Magnetization steps of spins 1 on a 16-site fragment of the simple cubic lattice

All 16 sites have spin s = 1. H = Σ J Sᵢ·Sⱼ over 26 bonds:
J = 1 on 1–2, 1–3, 1–9, 2–4, 2–10, 3–4, 3–11, 4–12, 5–6, 5–7, 5–13, 6–8, 6–14, 7–8, 7–9, 7–15, 8–10, 8–16, 9–10, 9–11, 10–12, 11–12, 13–14, 13–15, 14–16, 15–16
Bound the lowest energy E(S) of each total spin. With M the total Sᶻ, which M are provably the ground state's in H − hM?

Bounds on E(S) are rounded outwards (lower ones down, upper ones up), and the largest ε is rounded up. Gaps, steps and percentages come from the printed numbers.

The polarized state has E(16) = 26×1 = 26. A magnon Σ uᵢS⁻ᵢ lowers this by ε if εuᵢ = Σⱼ J sⱼ(uᵢ − uⱼ). Here Σⱼ J sⱼ is 3 on {1…6,11…16} and 4 on {7,8,9,10}, which leads to ε(ε − 2)⁴(ε − 4)⁴(ε − 6)(ε³ − 8ε² + 16ε − 4)(ε³ − 14ε² + 60ε − 76) = 0. The largest ε is the top root of ε³ − 14ε² + 60ε − 76, just under 6.9033. With each spin split into 2s spins 1/2, magnons are bosons whose hard cores and SᶻSᶻ repulsion (J > 0) only raise the energy, so E(16 − k) ≥ 26 − 6.9033k, and ε is the saturation field.

For S = 14, split H − 6.5M into solvable pieces, whose minima add up to a lower bound. S(A) sums the spins on the sites A, and a ⊗ b → c gives the sizes of two spins and of their sum. M′ is a piece's own M:
  0.5 S₁·S₂ − M′ is least at 1 ⊗ 1 → 1: 0.5×(−1) − 1×1 = −1.5; likewise S₅·S₆, S₁₁·S₁₂ and S₁₅·S₁₆
  0.5 S₇·S(5,15) − 1.5M′ is least at 1 ⊗ 2 → 2: 0.5×(−1) − 1.5×2 = −3.5; likewise S₈·S(6,16), S₉·S(1,11) and S₁₀·S(2,12)
  0.5 S(1,4)·S(2,3) − 2M′ is least at 2 ⊗ 2 → 3: 0.5×0 − 2×3 = −6; likewise S(3,12)·S(4,11), S(5,14)·S(6,13) and S(13,16)·S(14,15)
  0.5 S(1,11)·S(3,9) − 2M′ is least at 2 ⊗ 2 → 3: 0.5×0 − 2×3 = −6; likewise S(2,12)·S(4,10), S(5,15)·S(7,13) and S(6,16)·S(8,14)
  S(7,10)·S(8,9) − 3M′ is least at 2 ⊗ 2 → 2: −3 − 3×2 = −9
Bonds in several pieces get their full J: 2×0.5 = 1 on 1–2, 1–3, 1–9, 3–4 (and bonds equivalent by symmetry). The pieces' fields total 2×2 + 1.5 + 1 = 6.5 on 1, 2, 5, 6, 11, 12, 15, 16; 3×2 = 6 on 3, 4, 13, 14; 3 + 2 + 1.5 = 6.5 on 7, 8, 9, 10. The field missing on single spins costs at most 4×0.5×1 = 2. The sum is −4×1.5 − 4×3.5 − 4×6 − 4×6 − 9 − 2 = −79, so at M = S, E(S) ≥ −79 + 6.5S.

A moment bound minimizes ⟨H⟩ requiring only ⟨O†O⟩ ≥ 0 for spin polynomials O of a given degree, and that S² acts as S(S+1) in the moments used. From degree 2 it also uses two facts about a sector's lowest state: ⟨[H, Sᵢ·Sⱼ×Sₖ]⟩ = 0, and ⟨[O, [H, O]]⟩ ≥ 0 for O = Σ c Sᵢ·Sⱼ. At S = 14 the sizes are 23 (<0.1 s) and 861 (3 s) moments. Certified bounds on E(S), with the pieces retuned for each S:
S | multiplets | magnons ≥ | pieces ≥ | degree 1 ≥ | degree 2 ≥ | trial ≤
15 | 15 | 19.096 | 19.000 | −4.094 | 18.899 | 19.097
14 | 120 | 12.193 | 12.000 | −10.129 | 12.397 | 12.750
13 | 664 | 5.290 | 5.500 | −15.748 | 6.399 | 6.864
12 | 2820 | −1.614 | −1.000 | −20.955 | 0.857 | 1.381
11 | 9708 | −8.517 | −6.000 | −25.753 | −4.249 | −3.695
10 | 28,000 | −15.420 | −11.000 | −30.144 | −8.928 | −8.367
9 | 69,120 | −22.324 | −16.000 | −34.131 | −13.186 | −12.632
8 | 148,122 | −29.227 | −20.500 | −37.714 | −17.025 | −16.492
7 | 278,070 | −36.130 | −24.334 | −40.895 | −20.447 | −19.941
6 | 459,576 | −43.033 | −27.334 | −43.675 | −23.452 | −22.983
5 | 669,240 | −49.937 | −30.334 | −46.056 | −26.040 | −25.611
4 | 854,880 | −56.840 | −33.000 | −48.039 | −28.210 | −27.827
3 | 945,504 | −63.743 | −34.000 | −49.624 | −29.959 | −29.623
2 | 877,320 | −70.647 | −34.000 | −50.813 | −31.280 | −31.000
1 | 625,992 | −77.550 | −34.000 | −51.605 | −32.159 | −31.941
0 | 227,475 | −84.453 | −34.000 | −52.001 | −32.578 | −32.433

Relative to the spectrum's width, about 26 + 32.433 = 58.433, the worst gaps to the trial energies are 89% for magnons (at S = 0), 8.9% for pieces (at S = 4), 40% for degree 1 (at S = 15) and 0.96% for degree 2 (at S = 10).

M = S is lowest wherever its trial energy − hS is below the lower bound − hS′ of every other spin S′. That proves these steps below saturation:
  M = 0 between h = 0 and −32.159 + 32.433 = 0.274
  M = 1 between h = −31.941 + 32.578 = 0.637 and −31.28 + 31.941 = 0.661
  M = 15 between h = 19.097 − 12.397 = 6.7 and 26 − 19.097 = 6.903
The widest of these, at M = 0, spans 4.0% of the saturation field. The table leaves M = 2, 3, 4, 5, 6, 7, 8, 9, 10, 11, 12, 13 and 14 undecided. The graph is bipartite, so Lieb–Mattis gives S = 0 at h = 0 without any numerics.